He⁺, 1 bohr off the centre of a cavity of radius 2, m = 1: a two-sided bound from Temple's inequality, and the terms that raise the lower bound

An electron moves at distance a from a nucleus A of charge 2, fixed on the z axis at z = −0.5. Its distance from the point B on that axis at z = 0.5 is b, and a hard wall confines it to b ≤ 2. E is the lowest level with angular momentum 1 about the z axis. In atomic units
  H = −∇²/2 + V, with V = −2/a.
The task is to bound E from both sides, without a basis set. Proved bounds are rounded outwards at each step, starting from unrounded values. The window and the final percentages come from the printed energies, and a number after “at most” is rounded up.

The configurations are |a − b| ≤ 1 ≤ a + b with b ≤ 2. Let c = (a² + b² − 1)/(2ab), the cosine of the angle between the directions to A and B. The lowest state is unique and has no nodes beyond those that its symmetry forces, so it is χ times a function of a and b, where χ = x + iy. As ∇²χ = 0, ∇²(χf) = χΔf, where Δf = ∇²f + 2∇χ·∇f/χ. Then
  |∇a|² = 1, |∇b|² = 1, ∇a·∇b = c, Δa = 4/a, Δb = 4/b.

Let E₁ be the next level among states of this form, or the start of their continuum if there is none. On these states (H − E)(H − E₁) ≥ 0, as no level lies between. For a trial state with mean ⟨H⟩ < E₁ and variance σ² = ⟨H²⟩ − ⟨H⟩², that gives
  ⟨H⟩ − σ²/(E₁ − ⟨H⟩) ≤ E ≤ ⟨H⟩ (Temple's inequality).
E₁ may be replaced by a proved lower bound that is still above ⟨H⟩, but not by a variational estimate, which is too high. So first bound E₁ from below.

Share the kinetic energy between K = −κ∇²/2 − 2/a and L = −η²∇²/2, with κ + η² = 1.
Take K first, without the wall. This is hydrogen-like, with levels −2/(κn²), and among all states with this angular momentum about the axis there is one with n = 2 below those with n = 3. So its two lowest levels are at least K₀ = −1/(2κ) and K₁ = −2/(9κ).
Now take L. The kinetic energy's levels are η²j²/8, where for the two lowest of this symmetry j is the first zero of the Bessel function of order 3/2 (j² > 20.19) or 5/2 (j² > 33.21). So its two lowest levels are at least L₀ = 2.523η² and L₁ = 4.151η².
By Weyl's inequality, E₁ is at least K₁ + L₀ and at least K₀ + L₁. Scan η from 0 to 0.95 in steps of 0.05. Some of the results, including the best, are:
  η | K₁ + L₀ | K₀ + L₁
  0 | −0.23 | −0.50
  0.3 | −0.02 | −0.18
  0.6 | 0.56 | 0.71
  0.9 | 0.87 | 0.73
  0.8 | 0.99 | 1.26
The best is η = 0.8, which proves E₁ ≥ 1.26.

So use E₁ ≥ 1.26. Now take ψ = χwP exp(−S), where w = 4 − b² vanishes on the wall. For any function g,
  H(χg exp(−S)) = χ(Wg + ∇S·∇g − Δg/2) exp(−S), with W = V + ΔS/2 − |∇S|²/2.
The variance is the mean square of Hψ/ψ − ⟨H⟩, the deviation of the local energy. Each round shows how much of it lies in a few regions, but chooses its term by scanning a fixed list of 11 terms for P and 2 for S. A constant in a denominator is tried at two values, and the better is used. Terms are ranked by the lower bound that they give. The best term, one of the next four, the one with the lowest ⟨H⟩ and a few drawn at random are shortlisted and optimized more thoroughly, and the best of them is kept. A large variational calculation, which is no part of the proof, is done first to set the regions and the constants, to measure gains and to judge when to stop.
The tables below are only computed. Those of the shortlists use unrounded values, and leave out near-ties with the best. For each state that is kept, P is optimized again after S is rounded, and ⟨H⟩ and σ² are enclosed by quadrature with rigorous error bounds.

Start with S = 1.13a and P = 1.
Then ⟨H⟩ ≈ 0.9318 and σ² ≤ 0.0899. Temple's correction is at most 0.0899/0.328 ≤ 0.275, which proves 0.656 ≤ E ≤ 0.932.

Round 1. The variance in a few regions, which may overlap, is:
  region | probability | share of σ² | mean deviation there
  a < 0.67 | 11% | 24% | 0.38
  a > 1.9 | 5% | 16% | −0.20
  b > 1.6 | 9% | 44% | 0.33
With all the parameters optimized again for each shortlisted term:
  term | its coefficient | ⟨H⟩ | σ² | lower bound
  b² in P | −0.079 | 0.90927 | 0.00934 | 0.8827
  ab² in P | −0.029 | 0.91521 | 0.0199 | 0.8575
  a in P | 0.70 | 0.93430 | 0.0628 | 0.742
  b² in S | 0.098 | 0.90987 | 0.0154 | 0.8660
  a⁴ in P | −0.0052 | 0.93147 | 0.0697 | 0.719
Keep b² in P. Rounded, S = 0.87a and P = 1 − 0.08b².
Then ⟨H⟩ ≈ 0.90941 and σ² ≤ 0.00961. Temple's correction is at most 0.00961/0.350 ≤ 0.0275, which proves 0.8819 ≤ E ≤ 0.9095.

Round 2. The variance in a few regions, which may overlap, is:
  region | probability | share of σ² | mean deviation there
  a < 0.67 | 8% | 40% | −0.06
  a > 1.9 | 7% | 20% | −0.14
  b > 1.6 | 8% | 17% | −0.03
With all the parameters optimized again for each shortlisted term:
  term | its coefficient | ⟨H⟩ | σ² | lower bound
  ab⁴ in P | −0.00088 | 0.90949 | 0.00859 | 0.8850
  1/(3 + a) in P | 8.2 | 0.90855 | 0.00535 | 0.8933
  b⁴ in P | −0.0037 | 0.90958 | 0.00795 | 0.8869
  a² in S | −0.028 | 0.90867 | 0.00771 | 0.8867
  b²/(0.5 + a) in P | 0.058 | 0.90901 | 0.00479 | 0.8954
  a³ in P | 0.0014 | 0.90907 | 0.00907 | 0.8832
Keep b²/(0.5 + a) in P, although 1/(3 + a) in P gives a lower ⟨H⟩. Rounded, S = 0.86a and P = 1 − 0.1b² + 0.057b²/(0.5 + a).
Then ⟨H⟩ ≈ 0.90908 and σ² ≤ 0.00483. Temple's correction is at most 0.00483/0.350 ≤ 0.0138, which proves 0.8952 ≤ E ≤ 0.9091.

Round 3. The variance in a few regions, which may overlap, is:
  region | probability | share of σ² | mean deviation there
  a < 0.67 | 8% | 8% | −0.039
  a > 1.9 | 7% | 44% | −0.14
  b > 1.6 | 8% | 43% | 0.01
With all the parameters optimized again for each shortlisted term:
  term | its coefficient | ⟨H⟩ | σ² | lower bound
  a³ in P | 0.0051 | 0.90799 | 0.00236 | 0.9013
  a³b² in P | 0.00071 | 0.90843 | 0.00331 | 0.8990
  b²/(3 + a) in P | −0.32 | 0.90831 | 0.00365 | 0.8979
  a² in S | −0.033 | 0.90787 | 0.00241 | 0.9010
  b⁴ in P | no gain (meaning under about 1% of what is left to gain)
Keep a³ in P, although a² in S gives a lower ⟨H⟩. Rounded, S = 0.85a and P = 1 − 0.12b² + 0.0761b²/(0.5 + a) + 0.00503a³.
Then ⟨H⟩ ≈ 0.908022 and σ² ≤ 0.00244. Temple's correction is at most 0.00244/0.351 ≤ 0.00696, which proves 0.90106 ≤ E ≤ 0.90803.
In one more round, the best term closes less than a fifth of the gap from the last table's best bound to the large calculation's E, so stop here.

The window is 0.0070 wide. The large variational calculation gives E ≈ 0.90741 and E₁ ≤ 2.52 (computed). So 91% of the window lies below E, and a better bound on E₁ could cut Temple's correction by at most 79%.